Weighted Anderson clusters for the spin-(½, ½, 1, ½) Heisenberg chain of linked three-pointed stars

Each cell n ∈ ℤ has spins aₙ, bₙ, cₙ and dₙ of lengths ½, ½, 1 and ½ (ħ = 1), and

H = Σₙ [aₙ·bₙ + bₙ·cₙ + bₙ·dₙ + dₙ·aₙ₊₁].

Bound the ground-state energy per cell, e, by sharing each coupling among its copies in a finite cluster, equally and then optimally.

Gaps and percentage ranges come from the printed, rounded bounds, and the ranges are rounded outwards (lower ends down, upper ends up).

If the translates of K add up to H, then e is at least K's lowest level. All bounds are verified and rounded outwards. On the consecutive sites a₁, b₁, c₁, d₁, a₂ (written a₁…a₂), equal shares give

K = a₁·b₁ + b₁·c₁ + b₁·d₁ + d₁·a₂.

The sectors of K begin at −1.616 for total spin 0 (3 multiplets), −2.097 for 1 (6), −1.293 for 2 (4) and 1.25 for 3 (1). The lowest is a root of 64λ³ + 144λ² − 20λ − 85. So e ≥ −2.097.

On a₁…b₂, equal shares give

K = (1/2) (a₁·b₁ + a₂·b₂) + b₁·c₁ + b₁·d₁ + d₁·a₂.

The sectors of K begin at −1.918 for total spin ½ (9 multiplets), −2.038 for 3/2 (10), −1.034 for 5/2 (5) and 1.25 for 7/2 (1). So e ≥ −2.038.

The lowest multiplet has ⟨a₁·b₁⟩ = −0.25 and ⟨a₂·b₂⟩ = −0.36. To first order, moving part of a positive coupling to a copy with a higher mean raises the level. Optimizing and rounding gives

K = 0.6 a₁·b₁ + 0.4 a₂·b₂ + b₁·c₁ + b₁·d₁ + d₁·a₂.

The sectors of K begin at −1.935 for total spin ½, −2.0311 for 3/2, −1.080 for 5/2 and 1.25 for 7/2. So e ≥ −2.032. This cluster's −2.031 in the table below uses the shares before rounding.

Matrix-product states of bond dimension χ give e ≤ −1.928 (χ = 2), −1.973 (χ = 4), −1.981 (χ = 8) and −1.983 (χ = 16 to 48). For 12 of the 27 clusters tried, picked by their results, the table has the lower bound with equal shares, that level's total spin, and the bound with optimized shares. A gap is the distance to −1.983 as a fraction of |e| ≈ 1.983.

cluster | spins | states | equal shares | total spin | gap | optimized | gap | time
a₁…a₂ | 5 | 48 | −2.097 | 1 | 5.7% | −2.097 | 5.7% | 0.01 s
a₁…b₂ | 6 | 96 | −2.038 | 3/2 | 2.8% | −2.031 | 2.4% | 0.01 s
d₁…b₃ | 7 | 192 | −2.116 | 1 | 6.7% | −2.012 | 1.5% | 0.03 s
a₁…c₂ | 7 | 288 | −2.073 | ½ | 4.5% | −2.029 | 2.3% | 0.03 s
b₁…d₂ | 7 | 288 | −2.073 | ½ | 4.5% | −2.029 | 2.3% | 0.03 s
c₁…a₃ | 7 | 288 | −2.037 | degenerate | 2.7% | −2.037 | 2.7% | 0.01 s
b₁…a₃ | 8 | 576 | −2.108 | 0 | 6.3% | −2.012 | 1.5% | 0.04 s
b₁…b₃ | 9 | 1152 | −2.092 | ½ | 5.5% | −2.001 | 0.91% | 0.09 s
d₁…a₄ | 10 | 2304 | −2.026 | 0 | 2.2% | −2.009 | 1.3% | 0.2 s
b₁…c₃ | 10 | 3456 | −2.046 | ½ | 3.2% | −2.000 | 0.86% | 0.1 s
a₁…c₃ | 11 | 6912 | −2.037 | 1 | 2.7% | −1.998 | 0.76% | 0.3 s
b₁…a₄ | 12 | 13824 | −2.044 | ½ | 3.1% | −1.997 | 0.71% | 0.9 s

So −1.997 ≤ e ≤ −1.983. The lower bound comes from the row b₁…a₄, whose shares are listed below. Optimized, d₁…b₃ already beats the −2.026 of ten spins with equal shares. The cluster c₁…a₃, which cuts b₁·c₁, b₁·d₁ on the left and a₃·b₃ on the right, leaves an optimized gap of 0.054, which is 1.9 times the 0.029 of d₁…b₃, which cuts b₁·d₁ on the left and b₃·c₃, b₃·d₃ on the right. On b₁…b₃ optimizing gains 0.091. With the rest kept equal, reweighting aₙ·bₙ alone recovers 48% of the unrounded gain; bₙ·cₙ alone, 9%; bₙ·dₙ alone, 2%; dₙ·aₙ₊₁ alone, 25% (separate gains need not add up).

On b₁…a₄, the rounded shares below, listed from left to right, prove e ≥ −1.997. At the optimum, some state of the lowest level gives all copies of a term one mean. The means are uncertified.

term | copies' means at equal shares | new shares | common mean at the optimum | trial state
aₙ·bₙ | −0.36, −0.36 | 0.74, 0.26 | −0.259 | −0.243
bₙ·cₙ | −0.92, −0.80, −0.81 | 0.03, 0.84, 0.13 | −0.870 | −0.877
bₙ·dₙ | −0.28, −0.25, −0.19 | 0.17, 0.74, 0.09 | −0.255 | −0.243
dₙ·aₙ₊₁ | −0.55, −0.55, −0.70 | 0.47, 0.5, 0.03 | −0.612 | −0.620

The classical energy is −1.25, so fluctuations deepen it by 58.6 to 59.8%. Linear spin-wave theory gives −1.8885, above [−1.997, −1.983].

With coupling J on dₙ·aₙ₊₁, the cluster a₁…b₂ has these rounded best shares. The upper bounds use χ ≤ 16.

J | equal-share bound | shares of aₙ·bₙ | e ≥ | e ≤
0.25 | −1.737 | 1, 0 | −1.617 | −1.582
0.5 | −1.799 | 0.75, 0.25 | −1.739 | −1.697
1.5 | −2.353 | 0.48, 0.52 | −2.353 | −2.306
2 | −2.695 | 0.4, 0.6 | −2.689 | −2.648